Bounds on the magnetization curve of the spin-1/2 Heisenberg antiferromagnet on the line graph of the dice lattice, J = (1, 1, 1, 1)

Spins 1/2 sit on the infinite line graph of the dice lattice (a site on each of its bonds, with two sites joined if those bonds meet). Its 2D cell has six sites (A1 to A6), and A4(−1,1) is A4 shifted by (−1,1) cells. Each cell's 21 bonds form four symmetry classes:
class 1, J₁ = 1: A1–A4(−1,1), A1–A5(0,1), A2–A3(−1,1), A2–A6(−1,0), A3–A6(0,−1), A4–A5(1,0) (making triangles)
class 2, J₂ = 1: A1–A2, A1–A6, A2–A5, A3–A4, A3–A5, A4–A6 (making hexagons)
class 3, J₃ = 1: A1–A4, A1–A5, A2–A3, A2–A6, A3–A6, A4–A5 (making triangles)
class 4, J₄ = 1: A1–A3, A2–A4, A5–A6 (making dimers)
H = Σ J Sᵢ·Sⱼ − h Σ Sᶻᵢ counts each bond once, with ħ = 1. Bound the ground-state energy per site e at every h ≥ 0, and the field h* at which all spins become polarized.

Decimal bounds and ranges are rounded outwards (lower ends down, upper ends up). Gaps come from the rounded bounds.

Let c₁, c₂, c₃, c₄ be the mean of ⟨S·S⟩ over each class, and m that of ⟨Sᶻ⟩. Then e = c₁ + c₂ + c₃ + (1/2)c₄ − hm. A piece with total spin T has Tᶻ ≤ T, so any rising line under its levels, plotted against T, is an operator inequality in Tᶻ. Averaged over the piece's symmetry copies, it holds for these means in any state. S₁, S₂, … are a piece's spins as listed, and a sum of spins shares its letter with its quantum number.

The bond A1–A4(−1,1) has levels −3/4, 1/4 at T = 0, 1, so c₁ ≥ max[−3/4, 2m − 3/4].
The bond A1–A2 likewise gives c₂ ≥ max[−3/4, 2m − 3/4].
The bond A1–A4 likewise gives c₃ ≥ max[−3/4, 2m − 3/4].
The bond A1–A3 likewise gives c₄ ≥ max[−3/4, 2m − 3/4].
(a) On the 5-site simplex {A1, A3, A4, A5, A6}, T = S₁+…+S₅ gives (the sum of all pairs' products among S₁, S₂, S₃, S₄, S₅) = (1/2)T(T+1) − 15/8. Its lowest level for each T is −3/2, 0, 5/2 at T = 1/2, 3/2, 5/2, and Tᶻ averages to 5m. So
  4c₂ + 4c₃ + 2c₄ ≥ max[−3/2, (15/2)m − 9/4, (25/2)m − 15/4].
(b) On the triangle {A1, A5(0,1), A4(−1,1)}, T = S₁+S₂+S₃ gives S₁·S₂ + S₁·S₃ + S₂·S₃ = (1/2)T(T+1) − 9/8. Its lowest level for each T is −3/4, 3/4 at T = 1/2, 3/2, and Tᶻ averages to 3m. So
  3c₁ ≥ max[−3/4, (9/2)m − 3/2].

Minimizing e under these, with c₁ ≤ 1/4, c₂ ≤ 1/4, c₃ ≤ 1/4, c₄ ≤ 1/4 and |m| ≤ 1/2, gives a broken line:
h | optimal c₁, c₂, c₃, c₄ | optimal m | e ≥
0 to 15/8 | −1/4, 1/4, −7/20, −11/20 | 1/10 | −5/8 − (1/10)h
15/8 to 27/8 | −1/4, 1/4, −7/24, −5/12 | 1/6 | −1/2 − (1/6)h
27/8 to 37/8 | −1/20, 9/40, −3/20, −3/20 | 3/10 | −1/20 − (3/10)h
above 37/8 | 1/4, 1/4, 1/4, 1/4 | 1/2 | 7/8 − (1/2)h
As e is concave in h, and its slope is at least −1/2, only the corners need proof, each by a positive combination of the inequalities:
  h = 0: e = (1/2)(2c₂ + 2c₃ + c₄) + c₁ ≥ −3/8 − 1/4 = −5/8
  h = 15/8: e = (1/8)(8c₂ + 8c₃ + 4c₄ − 15m) + c₁ ≥ −9/16 − 1/4 = −13/16
  h = 27/8: e = (1/8)(8c₂ + 8c₃ + 4c₄ − 15m) + (1/2)(2c₁ − 3m) ≥ −9/16 − 1/2 = −17/16
  h = 37/8: e = (1/8)(8c₂ + 8c₃ + 4c₄ − 25m) + (1/2)(2c₁ − 3m) ≥ −15/16 − 1/2 = −23/16

Trial states give upper bounds. In the cone state the spins have azimuth 0° at A1, 0° at A2, 120° at A3, 120° at A4, 240° at A5, 240° at A6 in every cell, and one polar angle θ. So e ≤ −(1/4) sin²θ + (7/8) cos²θ − (1/2)h cos θ, which is least at cos θ = (2/9)h, up to 1.
State 1 has each class-4 bond at its lowest level with T = Tᶻ = 0: c₁ = 0, c₂ = 0, c₃ = 0, c₄ = −3/4 and m = 0, so e ≤ −3/8.
State 2 has each class-1 triangle at its lowest level with T = Tᶻ = 1/2, shared equally by its sites: c₁ = −1/4, c₂ = 1/36, c₃ = 1/36, c₄ = 1/36 and m = 1/6, so e ≤ −13/72 − (1/6)h.
State 3 has all spins up: c₁ = 1/4, c₂ = 1/4, c₃ = 1/4, c₄ = 1/4 and m = 1/2, so e ≤ 7/8 − (1/2)h.

The pieces are added one at a time below. Gaps are relative to 0.375, the size of the trial energy at h = 0. The last column is what the inequalities allow once e is at most the trial energy, before that is rounded.
h | e ≥ from bonds | with (a) | with (b) | e ≤ | gap | m over its saturated value
0 | −2.625 | −1.125 | −0.625 | −0.375 (state 1) | 67% | ≤ 0.41
1 | −2.625 | −1.125 | −0.725 | −0.375 (state 1) | 93% | ≤ 0.58
2 | −2.625 | −1.125 | −0.834 | −0.513 (state 2) | 86% | ≤ 0.71
3 | −2.625 | −1.225 | −1.000 | −0.750 (cone) | 67% | 0.08 to 0.85
4 | −2.625 | −1.350 | −1.250 | −1.138 (cone) | 30% | 0.30 to 0.96

Above h = 37/8 the lower bound equals the polarized state's energy, so h* ≤ 37/8. The cone is lower than that state up to h = 9/2. So 4.500 ≤ h* ≤ 4.625.